How low can the lattice energy of rigid-ion AgNbO₃ be, over all crystal structures?

Ions are modelled as classical hard spheres with central point charges: Ag⁺ of radius 1.15 Å, Nb⁵⁺ of radius 0.65 Å and O²⁻ of radius 1.4 Å. Two ions that don't overlap have the energy Z_i Z_j/r, with r in Å, so the unit is e²/(4πε₀ Å), about 14.4 eV. The radii only define a model, which needn't reproduce a real compound. Bound E₀, the infimum of the Ewald energy per formula unit over all periodic arrangements with the composition AgNbO₃, at any density and with any cell.

Bounds are rounded outwards (lower ones down, upper ones up). Gaps come from the printed bounds.

Onsager spreads each charge over its ion's surface. By Newton's theorem no pair energy changes, and the total with the self-energies Z²/(2R) is a nonnegative field energy. So E₀ ≥ −(1/1.15 + 25/0.65 + 12/1.4)/2 ≈ −(0.8696 + 38.4615 + 8.5714)/2 ≥ −23.96. Shells of like sign may overlap, since that only lowers their repulsion. So the cations' shells can grow by δ if the anions' shrink by δ. The best δ solves 1/(1.15 + δ)² + 25/(0.65 + δ)² = 12/(1.4 − δ)², and δ = 0.57 gives E₀ ≥ −(1/1.72 + 25/1.22 + 12/0.83)/2 ≈ −(0.5814 + 20.4918 + 14.4578)/2 ≥ −17.77.

The contact distances are Ag–Ag 2.3, Ag–Nb 1.8, Ag–O 2.55, Nb–Nb 1.3, Nb–O 2.05, O–O 2.8, and the radius ratios are 0.82 and 0.46. Each structure type (or its antitype) below has its free parameters tuned within a range and is shrunk until ions touch. Only the nearest shells are listed.
type | O around Ag | O around Nb | touching, to 0.5% | volume (Å³) | E, at most
tilted perovskite (c/a = 2.45) | 3 at 2.56, 6 at 2.88 | 6 at 2.05, 12 at 4.34 | Ag–O, Nb–O | 66.6 | −14.301
cubic perovskite | 12 at 2.90, 24 at 5.02 | 6 at 2.05, 24 at 4.58 | Nb–O | 68.9 | −14.276
ilmenite (c/a = 3.5) | 6 at 2.55–2.56, 3 at 3.84 | 6 at 2.05–2.07, 3 at 3.59 | Ag–O, Nb–O, O–O | 71.3 | −13.765
BaNiO₃ (c/a = 0.73) | 12 at 3.44–3.45, 15 at 5.58 | 6 at 2.05, 6 at 4.11 | Nb–O, O–O | 103 | −13.080
The first is R-3c (hexagonal axes) with a = 5.731 and c/a = 2.451, Ag at (0, 0, 1/4), Nb at (0, 0, 0), O at (0.446, 0, 1/4).
The tilted perovskite type lies 3.469 above the better smearing bound. No shells overlap in it, so all of that is field energy.

More generally, replace each pair energy by a smooth h_ij(r) that is no larger beyond contact. If the matrix of Fourier transforms ĥ_ij(k) is positive semidefinite, the sum of h over all pairs and self-pairs is a sum of squares over k, so E₀ ≥ −[h_AgAg(0) + h_NbNb(0) + 3h_OO(0)]/2. A semidefinite program takes h_ij as a Gaussian-smoothed pair energy plus a polynomial in r² times a Gaussian, and interval arithmetic verifies it. Its dual is the relaxed optimum, a set of neighbour shells (uncertified, and counted only above 0.02 neighbours) that no crystal need have. Gaps are relative to the best lattice energy found.
method | O touching Ag | O touching Nb | h_AgAg(0), h_NbNb(0), h_OO(0) | lower bound | gap | seconds (per Gaussian width)
ionic radii | – | – | 0.870, 38.462, 2.857 | −23.96 | 68% | –
shifted radii | – | – | 0.581, 20.492, 4.819 | −17.77 | 24% | –
degree 3 | 0 | 8.8 | 0.477, 15.217, 5.001 | −15.35 | 7.3% | 1.0
degree 7 | 1.4 | 7.96 | 0.4703, 15.3290, 4.7283 | −14.993 | 4.8% | 2.1
degree 15 | 1.47 | 7.86 | 0.4686, 15.3266, 4.7083 | −14.961 | 4.6% | 4.0
degree 23 | 1.47 | 7.85 | 0.469, 15.326, 4.708 | −14.960 | 4.6% | 7.4
So −14.960 ≤ E₀ ≤ −14.301.

nearest shells | relaxed optimum | tilted perovskite type
Ag around Ag | 0.58 at 6.85, 3.45 at 7.92 | 6 at 4.05, 12 at 5.73
Nb around Ag | 2.03 at 4.11, 2.5 at 6.33 | 8 at 3.51, 24 at 6.72
O around Ag | 1.47 at 2.55, 3.21 at 4.33 | 3 at 2.56, 6 at 2.88
Nb around Nb | 12 at 3.62, 1.27 at 4.39 | 6 at 4.05, 12 at 5.73
O around Nb | 7.85 at 2.05, 20.8 at 3.81 | 6 at 2.05, 12 at 4.34
O around O | 12.2 at 2.80, 11.6 at 4.19 | 8 at 2.88–2.92, 2 at 3.64
Without the hard cores between like charges, the bound falls to −15.92, and the optimum has O–O pairs at 2.22.